The order of the low levels of He₃H⁵⁺ (square, R = 1.25 bohr)

Two electrons move in the continuum around fixed nuclei: He(1), He(2), He(3) and H go round a square of side R, where R = 1.25. In atomic units Ĥ = h₁ + h₂ + 1/r₁₂, with h = −∇²/2 − 2/r_He(1) − 2/r_He(2) − 2/r_He(3) − 1/r_H. Energies omit the nuclear repulsion, 2·2/1.25 + 2·4/1.25 + 2/1.768 + 4/1.768 ≈ 12.994. The point group is C2v, with He(1) at (0, 0.88, −0.13), He(2) at (0, 0, 0.76), He(3) at (0, −0.88, −0.13) and H at (0, 0, −1.01). Levels are numbered 1¹A₁, 2¹A₁, … in each sector. How much of their order can be proved?

Bounds are rounded outwards (lower ones down, upper ones up). Gaps come from the printed numbers.

The states of h below −1.24 are counted by the eigenvalues above 1 of its Birman–Schwinger kernel. Expanding that in 2024 Sturmians, with a bound on the rest, shows that eigenvalue number 29 is at most 0.962, so there are only 28: 12×a₁ + 7×b₂ + 6×b₁ + 3×a₂. Gaussian orbitals |i⟩ approximate those, and 5×a₁ + 3×b₂ + a₂ + b₁ more allow for correlation. Bounds on their residuals prove h ≥ Σ eᵢ|i⟩⟨i| − 1.24(1 − P), where P projects on all 38. These are the main ones used below, with their radius about the centre of charge, their mean inverse distance from each kind of centre (which shows where they sit) and their e:

orbital | √⟨r²⟩ | ⟨1/r_He(1)⟩ | ⟨1/r_He(2)⟩ | ⟨1/r_H⟩ | e
1a₁ | 0.913 | 1.15 | 1.46 | 0.82 | −6.359
1b₂ | 1.13 | 1.46 | 0.81 | 0.77 | −5.122
2a₁ | 1.14 | 0.94 | 1.59 | 0.94 | −4.722
1b₁ | 1.38 | 0.74 | 0.80 | 0.68 | −3.503
3a₁ | 1.4 | 0.99 | 0.73 | 1.21 | −3.372
4a₁ | 1.9 | 0.64 | 0.71 | 0.62 | −2.874

Without repulsion a configuration has its bare energy, the sum of its e. A state with an electron outside P is only known to lie above −6.359 − 1.24 = −7.599, a ceiling on every bound from these orbitals. Bazley's projection restores part of the repulsion: by Cauchy–Schwarz, 1/r₁₂ is at least the operator that is (Q r₁₂ Q)⁻¹ on a set Q of configurations and 0 elsewhere, so that replacement lowers every level. Here Q holds all 1444 products, and the true Ĥ in the same space gives upper bounds (41 s). Each gap is relative to the level's distance below the one-electron ion at −6.356.

level | leading configuration (uncertified) | its bare energy | lower | upper | gap
1¹A₁ | (1a₁)² 97% | −6.359 − 6.359 = −12.718 | −11.731 | −11.683 | 0.90%
1³B₂ | 1a₁ 1b₂ over 99% | −6.359 − 5.122 = −11.481 | −10.803 | −10.786 | 0.38%
1¹B₂ | 1a₁ 1b₂ 96% | −6.359 − 5.122 = −11.481 | −10.429 | −10.361 | 1.7%
1³A₁ | 1a₁ 2a₁ 99% | −6.359 − 4.722 = −11.081 | −10.369 | −10.353 | 0.40%
2¹A₁ | 1a₁ 2a₁ 91% | −6.359 − 4.722 = −11.081 | −10.055 | −9.987 | 1.9%
3¹A₁ | (1b₂)² 67% | −5.122 − 5.122 = −10.244 | −9.399 | −9.354 | 1.5%
1³B₁ | 1a₁ 1b₁ 98% | −6.359 − 3.503 = −9.862 | −9.206 | −9.176 | 1.1%
2³B₂ | 1b₂ 2a₁ 99% | −5.122 − 4.722 = −9.844 | −9.158 | −9.139 | 0.68%
1¹B₁ | 1a₁ 1b₁ 96% | −6.359 − 3.503 = −9.862 | −9.100 | −9.030 | 2.6%
2³A₁ | 1a₁ 3a₁ 98% | −6.359 − 3.372 = −9.731 | −9.062 | −9.038 | 0.89%
2¹B₂ | 1b₂ 2a₁ 89% | −5.122 − 4.722 = −9.844 | −9.022 | −8.976 | 1.8%
4¹A₁ | 1a₁ 3a₁ 62% | −6.359 − 3.372 = −9.731 | −8.906 | −8.824 | 3.3%
3³A₁ | 1a₁ 4a₁ 97% | −6.359 − 2.874 = −9.233 | −8.675 | −8.662 | 0.56%
5¹A₁ | 1a₁ 4a₁ 84% | −6.359 − 2.874 = −9.233 | −8.610 | −8.564 | 2.1%

The same calculation puts every other level at −8.542 or above, so exactly 8·1 + 6·3 = 26 states lie lower, counting each level's spin and spatial degeneracy. The proved order is 1¹A₁ < 1³B₂ < {1¹B₂, 1³A₁} < 2¹A₁ < 3¹A₁ < 1³B₁ < 2³B₂ < {1¹B₁, 2³A₁} < 2¹B₂ < 4¹A₁ < 3³A₁ < 5¹A₁, with overlapping enclosures in braces. Repulsion puts 2³A₁ below 2¹B₂, although 1a₁ 3a₁ starts 0.113 above 1b₂ 2a₁.

Separate Temple–Lehmann bounds with correlated Gaussians narrow 1¹A₁ to [−11.6876142, −11.6875572], 1³B₂ to [−10.7874469, −10.7874067], 1¹B₂ to [−10.3674590, −10.3673748] and 2¹B₂ to [−8.9847, −8.9807].

Where one configuration makes up at least half of both a triplet and a singlet of the same symmetry, the best of these enclosures test Hund's rule. The means are those of the pure configuration in each spin:

configuration | levels | ⟨r₁₂⟩ | ⟨1/r₁₂⟩ | singlet − triplet | lower level
1a₁ 1b₂ | 1³B₂, 1¹B₂ | 1.60, 1.08 | 0.701, 1.22 | [0.4199477, 0.4200721] | triplet
1a₁ 2a₁ | 1³A₁, 2¹A₁ | 1.53, 1.12 | 0.739, 1.22 | [0.298, 0.382] | triplet
1a₁ 1b₁ | 1³B₁, 1¹B₁ | 1.64, 1.43 | 0.704, 0.889 | [0.076, 0.176] | triplet
1b₂ 2a₁ | 2³B₂, 2¹B₂ | 1.60, 1.40 | 0.711, 0.941 | [0.1543, 0.1773] | triplet
1a₁ 3a₁ | 2³A₁, 4¹A₁ | 1.63, 1.58 | 0.705, 0.859 | [0.132, 0.238] | triplet
1a₁ 4a₁ | 3³A₁, 5¹A₁ | 1.96, 1.90 | 0.597, 0.740 | [0.052, 0.111] | triplet